Four protons and six neutrons in the 0f7/2 shell with an attraction in J = 3 pairs alone: bounds on the lowest T = 1 level

Four protons and six neutrons occupy one j = 7/2 orbit, a finite basis of 16 states. In MeV,
H = −n₃,
where n_J counts the pairs of angular momentum J = 0, …, 7 (isospin 1 for even J, 0 for odd). The lowest level thus has as many J = 3 pairs as its quantum numbers permit. Bound E, the lowest of the 124 levels with isospin T = 1 and any total spin I.

Bounds are rounded outwards (lower ones down, upper ones up), and the certificate's collected terms down. Gaps and percentages come from the printed numbers.

⟨H⟩ depends only on the mean n_J ≥ 0, so minimizing it under any conditions that every state obeys bounds E from below. There are 10·9/2 = 45 pairs, so E ≥ 45·(−1) = −45. Written as a sum over pairs, T² fixes Y = n₀ + n₂ + n₄ + n₆ at T(T + 1)/2 + 3·10·8/8 = 31. These sum rules give −14.00, at n₀ = 31 and n₃ = 14.

The square of the rank-k multipole operator (k = 1, …, 7) can't be negative. Recoupled into pairs, it is G_k = 10 + 2 Σ R_k(J) n_J ≥ 0, with R_k(J) = −8(−1)^J{7/2 7/2 J; 7/2 7/2 k} (a 6j symbol). The isovector one (k ≥ 1) is G′_k = 30 + 2 (Σ_(J even) − 3 Σ_(J odd)) R_k(J) n_J ≥ 0. The six holes form pairs too. In a channel of w = 2J + 1 (singlet) or 3(2J + 1) (triplet) states, reordering the operators counts h_J = n_J + w(1 − 2·10/16) ≥ 0 of them, so n₀ ≥ 3/4, n₁ ≥ 3/4, n₂ ≥ 15/4, n₃ ≥ 7/4, n₄ ≥ 27/4, n₅ ≥ 11/4, n₆ ≥ 39/4 and n₇ ≥ 15/4. The SO(5) quasi-spin Casimir gives n₀ = [(10 − v)(12 − v)/4 + t(t + 1) − 2]/8 at seniority v and reduced isospin t. State counting allows (v, t) = (0, 0), (2, 1), (4, 2), (4, 1), (4, 0) and (6, 1), with n₀ = 7/2, 5/2, 2, 3/2, 5/4 and 3/4, so n₀ ≤ 7/2.

Of these 23 inequalities the minimum violates 14. Each step imposes the violated one that raises the bound most. Only the closest runners-up are named, and bounds come from the unrounded minima.
1. Imposing n₇ ≥ 15/4 gives E ≥ −10.25, at n₀ = 31, n₃ = 41/4 and n₇ = 15/4. In its place, n₅ ≥ 11/4 would give −11.25, n₁ ≥ 3/4 would give −13.25 and n₂ ≥ 15/4 would give no gain.
2. Imposing n₅ ≥ 11/4 gives E ≥ −7.50, at n₀ = 31, n₃ = 15/2, n₅ = 11/4 and n₇ = 15/4. In its place, n₁ ≥ 3/4 would give −9.50, n₂ ≥ 15/4 would give no gain and n₄ ≥ 27/4 would give no gain.
3. Imposing n₁ ≥ 3/4 gives E ≥ −6.75, at n₀ = 31, n₁ = 3/4, n₃ = 27/4, n₅ = 11/4 and n₇ = 15/4. In its place, n₂ ≥ 15/4 would give no gain.
4. Imposing n₂ ≥ 15/4 gains nothing, but moves the minimum to n₀ = 109/4, n₁ = 3/4, n₂ = 15/4, n₃ = 27/4, n₅ = 11/4 and n₇ = 15/4.
5. Imposing n₄ ≥ 27/4 gains nothing, but moves the minimum to n₀ = 41/2, n₁ = 3/4, n₂ = 15/4, n₃ = 27/4, n₄ = 27/4, n₅ = 11/4 and n₇ = 15/4.
6. Imposing n₆ ≥ 39/4 gains nothing, but moves the minimum to n₀ = 43/4, n₁ = 3/4, n₂ = 15/4, n₃ = 27/4, n₄ = 27/4, n₅ = 11/4, n₆ = 39/4 and n₇ = 15/4.
7. G₁ = 10 − (126 n₀ + 118 n₁ + 102 n₂ + 78 n₃ + 46 n₄ + 6 n₅ − 42 n₆ − 98 n₇)/63 is −20.2 there. Imposing G₁ ≥ 0 gains nothing, but moves the minimum to n₁ = 3/4, n₂ = 15/4, n₃ = 27/4, n₄ = 141/11, n₅ = 11/4, n₆ = 635/44 and n₇ = 15/4.
8. Imposing n₀ ≥ 3/4 gains nothing, but moves the minimum to n₀ = 3/4, n₁ = 3/4, n₂ = 79/12, n₃ = 27/4, n₄ = 27/4, n₅ = 11/4, n₆ = 203/12 and n₇ = 15/4.
9. G₄ = 10 + (1386 n₀ + 506 n₁ − 462 n₂ − 606 n₃ + 154 n₄ + 618 n₅ − 462 n₆ + 98 n₇)/693 is −5.04 there. Imposing G₄ ≥ 0 gains nothing, but moves the minimum to n₀ ≈ 2.64, n₁ = 3/4, n₂ = 289/66, n₃ = 27/4, n₄ = 27/4, n₅ = 11/4, n₆ ≈ 17.23 and n₇ = 15/4.
10. G₃ = 10 − (462 n₀ + 286 n₁ + 22 n₂ − 186 n₃ − 202 n₄ + 6 n₅ + 238 n₆ − 98 n₇)/231 is −1.52 there. Imposing G₃ ≥ 0 gains nothing, but moves the minimum to n₀ ≈ 2.39, n₁ = 3/4, n₂ ≈ 4.21, n₃ = 27/4, n₄ ≈ 7.50, n₅ = 11/4, n₆ ≈ 16.90 and n₇ = 15/4.
11. G′₃ = 30 − (462 n₀ − 858 n₁ + 22 n₂ + 558 n₃ − 202 n₄ − 18 n₅ + 238 n₆ + 294 n₇)/231 is −4.1 there. Imposing G′₃ ≥ 0 gains nothing, but moves the minimum to n₀ ≈ 1.711, n₁ = 3/4, n₂ = 94/25, n₃ = 27/4, n₄ ≈ 9.535, n₅ = 11/4, n₆ ≈ 15.994 and n₇ = 15/4.
12. G₅ = 10 − (6006 n₀ + 286 n₁ − 3146 n₂ + 78 n₃ + 2678 n₄ − 2178 n₅ + 742 n₆ − 98 n₇)/3003 is −0.068 there. Imposing G₅ ≥ 0 gives E ≥ −6.74, at n₀ ≈ 1.71, n₁ = 3/4, n₂ ≈ 3.79, n₃ ≈ 6.73, n₄ ≈ 9.50, n₅ ≈ 2.77, n₆ ≈ 16.00 and n₇ = 15/4.
Now all 23 hold, and n₅ ≥ 11/4, n₂ ≥ 15/4, n₄ ≥ 27/4, n₆ ≥ 39/4, n₀ ≥ 3/4 and G₃ are no longer tight. For a certificate, subtract the conditions with rounded multipliers, collect terms, and give all 45 pairs the lowest coefficient:
H ≥ H − 0.20721 h₇ − 0.35897 h₁ − 0.14793 G₁ − 0.31516 G₄ − 0.040021 G′₃ − 0.23226 G₅ − 0.64865 (Y − 31)
≥ 13.0002 − 0.4386 n₀ − 0.4386 n₁ − 0.4386 n₂ − 0.4386 n₃ − 0.4386 n₄ − 0.4386 n₅ − 0.4386 n₆ − 0.4386 n₇
≥ 13.0002 − 45·0.4386 ≥ −6.74.
Leaving out one group at a time, the linear program falls to −6.94 without the hole pairs, to −6.75 without the G′_k, to −6.75 without the even-rank G_k and to −6.75 without the odd-rank G_k, and can spare seniority.

Trial states in this sector bound E from above. The one of seniority 0, with n_J ≈ 3.50, 1.17, 5.09, 2.72, 9.17, 4.28, 13.24, 5.83, gives E ≤ −2.72. The best T = 1 vector in 166 determinants (20 ms), with n_J ≈ 1.68, 0.98, 5.04, 4.58, 9.95, 3.85, 14.32, 4.59, gives E ≤ −4.58. The best vector's excess of 2.16 MeV over −6.74 comes from the certificate's terms (multiplier times value in the unrounded state), led by 0.31516·3.46 for G₄ (50%), 0.23226·2.24 for G₅ (24%), 0.040021·7.16 for G′₃ (13%), 0.20721·0.835 for h₇ (8%) and 0.35897·0.234 for h₁ (4%). The other 1% is rounding.

For O of the form a†a†a† (T1) or a†a†a (T2), the three-body terms of O†O + OO† ≥ 0 cancel, which leaves 37 matrix conditions on the n_J, of size ≤ 8. Step 12 violates 19, above all T2 at rank 3/2 and isospin 1/2. That one implies 8 n₀ + 97 n₁ + 78 n₂ − 42 n₃ − 2 n₄ + 85 n₅ − 37 n₆ + 6 n₇ ≥ 0, where step 12 has −254, and this cut alone gives −5.74. With all 37, a minimum (uncertified) has n_J ≈ 1.41, 1.13, 4.75, 5.22, 9.58, 3.64, 15.26, 4.02.
conditions | E ≥ | gap | time
sum rules | −14.00 | 506% | <1 ms
linear program | −6.74 | 116% | 2 ms
+ T1 | −6.32 | 94% | 30 ms
+ T2 | −5.22 | 34% | 60 ms
Gaps to the upper bound are shares of the 1.86 MeV of binding below −2.72, the mean energy of all T = 1 states. So −5.22 ≤ E ≤ −4.58 MeV, with the lower bound from the T2 row, whose own certificate isn't printed.

At fixed I, Σ J(J + 1) n_J is fixed too, and each spin gets its own two lower bounds and upper bound. Here are eight of them.
I | levels | linear program | + T1, T2 | E ≤
0 | 5 | −6.74 | −5.22 | −4.58
1 | 4 | −6.65 | −5.20 | −3.59
2 | 13 | −6.67 | −5.15 | −4.43
3 | 11 | −6.51 | −5.07 | −4.46
4 | 17 | −6.45 | −4.96 | −4.42
5 | 13 | −6.30 | −4.83 | −3.77
6 | 16 | −6.12 | −4.67 | −4.20
7 | 11 | −5.88 | −4.49 | −3.83
The lowest T = 1 level lies at or below −4.58. Run on all 15 possible spins, listed or not, the linear program leaves I ≤ 11 for it, the least bound among the rest being −4.34 at I = 12. Adding T1 and T2 leaves I ≤ 6, the least bound among the rest being −4.49 at I = 7.